The size of the ground state of the Gaussian-screened Coulomb potential, from energies alone

In the continuum in three dimensions, H = −½∇² + V(r) in atomic units, with V(r) = −e^(−0.1r²)/r. Without its wavefunction, bound the ground state's kinetic energy ⟨T⟩, ⟨r²⟩, ⟨1/r⟩, the density at the origin, and the polarizability α, defined by the second-order shift −½αF² under a potential Fz. Each gap is relative to the middle of its interval.

Bounds are rounded outwards (lower ones down, upper ones up), and the least transition energy Δ is rounded down. Gaps and other percentages come from the printed numbers.

Validated node counts give −0.3814592 < E < −0.3814591 for the ground state, and find no p level below the threshold 0. So every dipole transition costs at least Δ = 0.381459. The Thomas–Reiche–Kuhn sum Σ(Eₙ − E)|⟨n|z|0⟩|² = 0.5 then gives ⟨r²⟩ ≤ 1.5/Δ ≤ 3.9323 and ⟨T⟩ ≥ 3Δ/4 ≥ 0.28609 (Bertlmann–Martin).

For any f, the ground-state energy E(δ) of H + δf is concave in δ, with slope ⟨f⟩ at 0. So ⟨f⟩ lies between (E(δ) − E)/δ and (E − E(−δ))/δ, which need only lower bounds on E(±δ) and the upper bound on E. A numerical wavefunction was used to choose the size of δ, but any δ gives valid bounds.

For f = T, which changes the mass:
δ | E(δ) above | lower | E(−δ) above | upper | gap
0.1 | −0.3288 | 0.52 | −0.4451 | 0.64 | 21%
0.02 | −0.370141 | 0.565 | −0.393210 | 0.588 | 4.0%
0.004 | −0.3791618 | 0.5743 | −0.3837739 | 0.5787 | 0.76%

For f = r², H − δf is unbounded below, which gives no upper bound:
δ | E(δ) above | lower
0.02 | −0.33594 | 2.27
0.004 | −0.3716022 | 2.464
0.0008 | −0.3794448 | 2.517

For f = 1/r:
δ | E(δ) above | lower | E(−δ) above | upper | gap
0.05 | −0.328955 | 1.050 | −0.436306 | 1.097 | 4.4%
0.01 | −0.3707710 | 1.0688 | −0.3922410 | 1.0782 | 0.88%
0.002 | −0.3793140 | 1.0725 | −0.3836080 | 1.0745 | 0.19%

For f = V′ = (1/r² + 0.2)e^(−0.1r²):
δ | E(δ) above | lower | E(−δ) above | upper | gap
0.01 | −0.35911 | 2.23 | −0.40599 | 2.46 | 9.8%
0.002 | −0.3768253 | 2.316 | −0.3861798 | 2.361 | 1.9%
0.0004 | −0.3805255 | 2.3340 | −0.3823963 | 2.3430 | 0.38%

From ⟨T⟩ ≤ 0.5787, Heisenberg's inequality gives ⟨r²⟩ ≥ 1.125/⟨T⟩ ≥ 1.9440, and its Coulomb version gives ⟨1/r⟩ ≤ √(⟨T⟩/0.5) ≤ 1.0759. The first is exact for a Gaussian and the second for an exponential. At the uncertified true values, ⟨T⟩ ≈ 0.57651, ⟨r²⟩ ≈ 2.5329 and ⟨1/r⟩ ≈ 1.0735, these two inequalities miss by 23% and 0.027%, while the sum rule misses ⟨r²⟩ by 55% and ⟨T⟩ by 50%.

Altogether 2.517 ≤ ⟨r²⟩ ≤ 3.9323. Since α = 2Σ|⟨n|z|0⟩|²/(Eₙ − E), Cauchy–Schwarz with the sum rule gives α ≥ ⟨r²⟩²/2.25 ≥ 2.8 (Kirkwood), and replacing each denominator by Δ gives α ≤ 2⟨r²⟩/(3Δ) ≤ 6.9. By Schwinger's identity, |ψ(0)|² = ⟨V′⟩/(2π) is between 0.3714 and 0.3730.

The same steps for other parameters, each with its own small δ:
- V = −e^(−0.0002r²)/r has Δ = 0.37569 and 0.2817 ≤ ⟨T⟩ ≤ 0.5024, so 2.239 ≤ ⟨r²⟩ ≤ 3.993, which miss the uncertified 2.9973 by 25% and 33%. Concavity gives ⟨r²⟩ ≥ 2.972, so 3.92 ≤ α ≤ 7.09.
- V = −e^(−0.001r²)/r has Δ = 0.37835 and 0.2837 ≤ ⟨T⟩ ≤ 0.5035, so 2.234 ≤ ⟨r²⟩ ≤ 3.965, which miss the uncertified 2.9868 by 25% and 33%. Concavity gives ⟨r²⟩ ≥ 2.962, so 3.89 ≤ α ≤ 6.99.
- V = −e^(−0.005r²)/r has Δ = 0.38959 and 0.2921 ≤ ⟨T⟩ ≤ 0.5092, so 2.209 ≤ ⟨r²⟩ ≤ 3.851, which miss the uncertified 2.9383 by 25% and 31%. Concavity gives ⟨r²⟩ ≥ 2.915, so 3.77 ≤ α ≤ 6.59.
- V = −e^(−0.02r²)/r has Δ = 0.41596 and 0.3119 ≤ ⟨T⟩ ≤ 0.5271, so 2.134 ≤ ⟨r²⟩ ≤ 3.607, which miss the uncertified 2.8021 by 24% and 29%. Concavity gives ⟨r²⟩ ≥ 2.783, so 3.44 ≤ α ≤ 5.79.
- V = −e^(−0.25r²)/r has Δ = 0.26147 and 0.1961 ≤ ⟨T⟩ ≤ 0.5935, so 1.895 ≤ ⟨r²⟩ ≤ 5.737, which miss the uncertified 2.6123 by 27% and 120%. Concavity gives ⟨r²⟩ ≥ 2.600, so 3.00 ≤ α ≤ 14.7.